Relaxation rate of a birth–death process with cooperatively repressed production

A count n = 0, 1, 2, … rises by one at rate b(n) = 100/(n² + 36) (cooperatively repressed production) and falls by one at rate d(n) = 0.25n + 6n²/(n² + 25) (decay + sigmoidal predation). Bound the generator's gap Δ, with no cut-off on n.

Bounds are rounded outwards (lower ones down, upper ones up), and the constant B in Hardy's inequality is rounded up. Percentages come from the printed bounds.

For any observable f, the differences f(n+1) − f(n) decay under a tridiagonal matrix whose row n is −d(n), a(n) = b(n) + d(n+1), −b(n+1). Constants drop out, so its lowest level is Δ. A positive trial vector with successive ratios v(n) gives Chen's Barta-type bound Δ ≥ inf κ(n), κ = a(n) − d(n)/v(n−1) − b(n+1)v(n).
With v = 1, κ runs 0.556, 1.05, 1.29, 1.30, 1.19, 1.04, …. Its infimum is the limit n → ∞, so Δ ≥ 1/4.
With v = 51/50, κ runs 0.5018, 1.009, 1.270, 1.310, 1.225, 1.097, …. Its least value is at n = 0, so Δ ≥ 0.501.

From π(n+1)/π(n) = b(n)/d(n+1), the equilibrium π runs 0.0223, 0.1288, 0.2622, 0.2804, 0.1864, 0.0844, 0.0274, 0.0067, …, with median 3. Hardy's inequality gives Δ ≥ 1/(4B), where B is the largest product of a tail's probability and the resistance Σ1/(πb) between it and the median. From the unrounded π, the largest on each side are 0.151 × 4.40 for n ≤ 1 and 0.120 × 4.39 for n ≥ 5. So Δ ≥ 1/(4 × 0.665) ≥ 0.375.

To force κ ≥ x, take p(n) = b(n+1)v(n) from the pivots p(n) = a(n) − x − b(n)d(n)/p(n−1). Long values of b, d and a are shown to five digits, but used unrounded:
n | b | d | a | p at x = 1.18, rounded down | at 1.19, up
0 | 25/9 | 0 | 1525/468 | 2.078 | 2.069
1 | 100/37 | 25/52 | 4.0303 | 2.224 | 2.213
2 | 2.5 | 77/58 | 329/68 | 2.165 | 2.149
3 | 20/9 | 159/68 | 2053/369 | 1.983 | 1.956
4 | 25/13 | 137/41 | 321/52 | 1.752 | 1.698
5 | 100/61 | 4.25 | 815/122 | 1.523 | 1.388
6 | 25/18 | 615/122 | 7.1119 | 1.334 | 0.8777
7 | 20/17 | 847/148 | 7.4911 | 1.263 | −1.37
8 | 1 | 562/89 | 1661/212 | – | –
As p(7) ≥ (5/4)b(8), continue with v = 5/4. Then κ(8 + j) − 1.18 is at least a ratio of polynomials with no negative coefficient, so Δ ≥ 1.18. The pivot −1.37 shows that a finite block has a level at or below 1.19, so Δ ≤ 1.19.

The same two tests, with x optimized:
pivots kept | tail v | Δ ≥ | Δ ≤ | width over the best upper bound | seconds
2 | 21/20 | 0.775 | 2.45 | 142% | 0.5
3 | 11/10 | 1.02 | 1.93 | 77% | 0.5
5 | 10/9 | 1.168 | 1.36 | 16% | 0.5
7 | 9/8 | 1.18099 | 1.202 | 1.8% | 0.5
9 | 9/8 | 1.18161 | 1.18244 | 0.070% | 0.6
10 | 9/8 | 1.18163 | 1.18175 | 0.010% | 0.6
12 | 10/9 | 1.18163 | 1.18164 | <0.001% | 0.6

So 1.18163 ≤ Δ ≤ 1.18164, a width of under 0.001% of the upper bound. Hardy reaches 32% of that bound, and v = 51/50 reaches 42%. The test function n has ⟨b⟩/Var n ≈ 2.23/1.88, about 1.00 times that bound (uncertified).